²⁰Ne in the d5/2–s1/2–d3/2 shell model with a Gaussian force, spin 2

²⁰Ne is modelled as two protons and two neutrons outside an inert ¹⁶O core, in the finite basis of the orbits 0d5/2, 1s1/2 and 0d3/2 at ε = 0, 0.9 and 5.1 MeV. They interact only through the force v exp(−r₁₂²/(0.6 b)²), for oscillator orbitals of length b, with v = −72, −48, 0 and 0 MeV in triplet-even, singlet-even, triplet-odd and singlet-odd states. Bound E, the lowest of the 143 levels with spin I = 2.

Bounds are rounded outwards (lower ones down, upper ones up). Gaps come from the printed numbers, and each set of other percentages is rounded to sum to 100%, counting any unlisted rest.

Diagonal elements of the interaction V, in MeV:
d5/2–d5/2, J = 0…5: −1.64, −1.37, −0.44, −0.88, −0.22, −1.63
d5/2–s1/2, J = 2, 3: −0.57, −1.43 (T = 0) and −0.57, 0 (T = 1)
d5/2–d3/2, J = 1…4: −3.01, −1.36, −0.75, −1.63 (T = 0) and 0, −0.22, 0, −0.87 (T = 1)
s1/2–s1/2, J = 0, 1: −1.35, −2.02
s1/2–d3/2, J = 1, 2: −1.43, −0.86 (T = 0) and 0, −0.38 (T = 1)
d3/2–d3/2, J = 0…3: −1.09, −1.09, −0.25, −1.37
Between J = 0 pairs in d5/2, s1/2, d3/2, V ≈ [−1.64, −0.53, −1.34; −0.53, −1.35, −0.43; −1.34, −0.43, −1.09].

Average over all determinants of protons (d5/2)², neutrons (d5/2)². Pair counts times means of the unrounded V, isospin 0 then 1, are (7/3)·(−1.344) + (11/3)·(−0.385) for d5/2–d5/2. With Σε = 0, this centroid, taken without regard to spin, is −4.55.

H is the sum over 6 pairs of V + (ε₁ + ε₂)/3, whose lowest eigenvalues, with their (J, T), are at least −3.466 (1, 0), −2.312 (0, 1), −1.955 (3, 0) and −1.635 (5, 0). So E ≥ 6·(−3.466) ≥ −20.80. By Yang's bound one pair state holds at most 4·22/(2·24) = 11/6 pairs, so filling the multiplets gives E ≥ (11/2)·(−3.466) + (1/2)·(−2.312) ≥ −20.22.

Minimizing ⟨H⟩ over two-body density matrices that obey necessary conditions gives a lower bound. Coupled to good angular momentum, the matrix has 63 entries, with ⟨I²⟩ = 6 (which fixes the spin only on average). D, Q and G require ⟨O†O⟩ ≥ 0 for O = aa, a†a† and a†a, and T1 and T2 require ⟨O†O + OO†⟩ ≥ 0 for a†a†a† and a†a†a, in blocks labelled by the rank and isospin of O. Where a row's optimum clearly violates a block not yet imposed, one is named.
conditions | blocks, largest size | E ≥ | gap | violated eigenvalue | time
D | 10, 5 | −17.76 | 160% | G(0, 1): −0.45 | 20 ms
DQ | 20, 5 | −17.76 | 160% | G(0, 1): −0.45 | 40 ms
DG | 22, 8 | −11.20 | 31% | T2(5/2, 1/2): −0.049 | 60 ms
DQG | 32, 8 | −11.20 | 31% | T2(5/2, 1/2): −0.049 | 70 ms
+T1 | 45, 22 | −11.20 | 31% | T2(5/2, 1/2): −0.049 | 0.1 s
+T2 | 60, 66 | −10.74 | 22% | – | 0.8 s
From above, diagonalization (497 states, 30 ms) gives −9.64. So −10.74 ≤ E ≤ −9.64 MeV, with the lower bound from the +T2 row, whose own certificate isn't printed. Gaps to that upper bound are shares of 5.09 MeV, the trial state's gain below the centroid.

In the trial state, the DQG certificate's squares make up its gap of 1.56 MeV (G 81%, D 19%). Of its 12 G blocks, these matter most. Listed, from unrounded values, are the lowest eigenvalue at the DQ optimum, the MeV lost if the block is dropped, its squares' value in the trial state, and the main transitions in its leading square.
block | eigenvalue | loss | value | transitions
(0, 1) | −0.45 | 1.1 | 0.01 | 43% d5/2→d5/2, 43% d3/2→d3/2, 14% s1/2→s1/2
(2, 0) | −0.26 | 0.51 | 0.62 | 60% d3/2→s1/2, 24% s1/2→d5/2, 10% d5/2→s1/2
(3, 0) | −0.15 | 0.26 | 0.45 | 68% d3/2→d5/2, 16% d3/2→d3/2, 13% d5/2→d5/2
(1, 0) | −0.08 | 0.090 | 0.12 | 61% d3/2→d5/2, 31% d3/2→d3/2, 5% s1/2→s1/2
(1, 1) | −0.01 | 0.086 | 0.06 | 54% d3/2→d5/2, 20% d5/2→d5/2, 13% s1/2→s1/2

The orbits' occupations (uncertified), and the number of pairs in the fullest J = 0 isotriplet:
optimum | d5/2 | s1/2 | d3/2 | pairs
DQ | 2.49 | 0.89 | 0.62 | <0.001
DQG | 2.94 | 0.73 | 0.33 | 1.14
+T1 | 2.94 | 0.73 | 0.33 | 1.14
+T2 | 3.04 | 0.67 | 0.29 | 1.28
diagonalization | 2.92 | 0.83 | 0.25 | 0.93

The lowest level of each of these spins, with the same H, has these two lower bounds and upper bound:
I | DQG | +T2 | E ≤
0 | −11.45 | −11.01 | −10.82
2 | −11.20 | −10.74 | −9.64
4 | −10.38 | −9.86 | −8.55
6 | −8.90 | −8.16 | −6.31
8 | −6.40 | −5.37 | −5.36
Above the I = 0 level, I = 2 lies at 0.08 to 1.37, I = 4 lies at 0.96 to 2.46 and I = 6 lies at 2.66 to 4.70 MeV, and I = 8 lies above it too. A mixture of the I = 0 and 8 trial states has the same ⟨I²⟩ as I = 2 and an energy of at most −10.36, so no further positivity condition could lift that spin's bound above that energy.